A stack of two layers of electrons and holes

Fermions with the Coulomb interaction fill parallel planes, each with density 1/(πr_s²) and a neutralizing background in that plane, with no tunnelling. In Hartree units, we bound the ground-state energy per particle, ε, for d = 0.8, 3 and 4.

Layer | Height z | Charge | r_s | Flavours | Mass
1 | 0 | −1 | 2 | 2 | 1
2 | d | 1 | 3 | 2 | 2

Bounds on ε are rounded outwards (lower ones down, upper ones up). Gaps and the trial's gain come from the printed numbers.

A layer with ν flavours has kinetic energy at least t = 1/(ν m r_s²), and its Fermi sea has the exchange energy −8/(3π√ν r_s). From above, each layer is independently a sea, a polarized sea or a crystal (a polarized determinant of Gaussians on a triangular lattice). Let x be its share of the particles.

Layer | Share x | t | Exchange | Best state | Kinetic | Potential
1 | 9/13 | 0.1250 | −0.300 | sea | 0.1250 | −0.3001
2 | 4/13 | 0.0278 | −0.200 | crystal | 0.0704 | −0.3061
So Σxt = 0.0951 and ε ≤ −0.193.

From below (Onsager, Lieb–Narnhofer), smear each charge of layer i, and its background, over a ball of radius Rᵢ, and let zᵢⱼ be the layers' distances. By Newton's theorem that can only lower repulsion, and leaves attraction alone if Rᵢ + Rⱼ ≤ zᵢⱼ. The smeared energy is positive, once the self-energies 3x/(5R) are added. A sheet's potential is −2πn|z|, so unsmearing the backgrounds costs xᵢ⟨|zᵢⱼ + h − h′| − zᵢⱼ⟩/r_s,j² for each ordered pair of layers, h and h′ being heights in their balls. Within a layer that's 18xR/(35r_s²). For hollow shells 3/5 and 18/35 become 1/2 and 2/3.

d = 0.8 | 1 | 2
R | 0.48 | 0.32
R/r_s | 0.24 | 0.11
self-energy | 0.8654 | 0.5769
own background | 0.0427 | 0.0056
Opposite charges about touch for 1–2 (0.48 + 0.32 ≤ 0.8). No two layers' balls overlap. So ε ≥ 0.0951 − 1.4423 − 0.0483, which certifies −1.396.

d = 3 | 1 | 2
R | 1.59 | 1.41
R/r_s | 0.80 | 0.47
self-energy | 0.2612 | 0.1309
own background | 0.1415 | 0.0248
Opposite charges about touch for 1–2 (1.59 + 1.41 ≤ 3). No two layers' balls overlap. So ε ≥ 0.0951 − 0.3921 − 0.1663, which certifies −0.464.

d = 4 | 1 | 2
R | 1.91 | 2.09
R/r_s | 0.96 | 0.70
self-energy | 0.2175 | 0.0883
own background | 0.1700 | 0.0367
Opposite charges about touch for 1–2 (1.91 + 2.09 ≤ 4). No two layers' balls overlap. So ε ≥ 0.0951 − 0.3058 − 0.2067, which certifies −0.418.

ε ≥ | d = 0.8 | d = 3 | d = 4
equal shells | −1.211 (R = 0.4) | −0.446 (R = 1.5) | −0.431 (R = 1.9)
unequal shells | −1.170 | −0.446 | −0.424
unequal balls | −1.396 | −0.464 | −0.418
best gap/0.288, the trial's gain over Σxt | 339% | 88% | 78%